Six spin-polarized electrons in a two-dimensional parabolic dot

N = 6 spin-polarized electrons have H = Σ½(pᵢ² + rᵢ²) + ΣV(rᵢⱼ) on ℝ², in oscillator units, with V = 0.5/r for each of 15 pair distances r. The ratio of the oscillator length to the effective Bohr radius is thus 0.5. E is the ground-state energy.

Bounds are rounded outwards (lower ones down, upper ones up), and the constants in the tangent and Onsager bounds in the safe direction. Gaps come from the printed numbers.

Filling shells gives 1 × 1 + 2 × 2 + 3 × 3 = 14 for V = 0, of which 13 is internal. Keeping fractions x of the internal kinetic energy and y of the trap leaves 13√(xy).

Tangent: convexity in r² gives 1/r ≥ 3/(2 × 2.4) − r²/(2 × 2.4³). Over 15 pairs that uses 6 × 0.5/2.4³ ≤ 0.21702 of the trap, so E ≥ 1 + 13√0.78298 + 11.25/2.4, at least 17.19.

Pairs: give them 0.05 of the kinetic energy and 0.26 of the trap, as 0.1p²/6 + 0.26r²/12 + 0.5/r each. Its levels are certified to be at least 0.3680 in odd states. So E ≥ 1 + 13√(0.95 × 0.74) + 15 × 0.3680 ≥ 17.41. Giving them everything, as Hall and Post do, yields 15.37.

Onsager: centre a countercharge 6 on the centre of mass, ρ = 0, with surface density ∝ √(3.45² − ρ²). In the plane its potential is at least 4.5π(1 − ρ²/23.805)/3.45, and its self-energy is 10.8π/3.45. Spreading each electron on a sphere of radius 3.45/√18 costs at most √18/3.45. As field energy is positive, ΣV + 0.17214 × ½Σρᵢ² ≥ 0.5 × (14.751 − 7.379) up to rounding, so E ≥ 1 + 13√0.82786 + 3.686, at least 16.51.

From above, take the closed-shell determinant at internal frequency Ω. By relative quanta q, with 1/r in units of √(πΩ/2):
q | pairs | ⟨1/r⟩ | product
1 | 21/2 | 1/2 | 5.2500
3 | 9/2 | 3/8 | 1.6875
The sum is 6.9375, so the energy is 1 + 6.5(Ω + 1/Ω) + 4.3474√Ω, and Ω = 0.86 gives E ≤ 18.18.

Relative to the shift 18.18 − 14, the gaps are 24% for the tangent, 18% for pairs and 40% for Onsager, so 17.41 ≤ E ≤ 18.18.

For other N:
N | free | tangent point | tangent bound | radius | Onsager | Ω | upper
3 | 5 | 2.1 | 5.73 | 3.45 | 5.36 | 0.9 | 5.92
5 | 11 | 2.35 | 13.17 | 3.45 | 12.57 | 0.87 | 13.84
7 | 18 | 2.55 | 22.27 | 3.55 | 21.59 | 0.85 | 23.70
12 | 40 | 2.85 | 51.93 | 3.8 | 51.91 | 0.82 | 56.43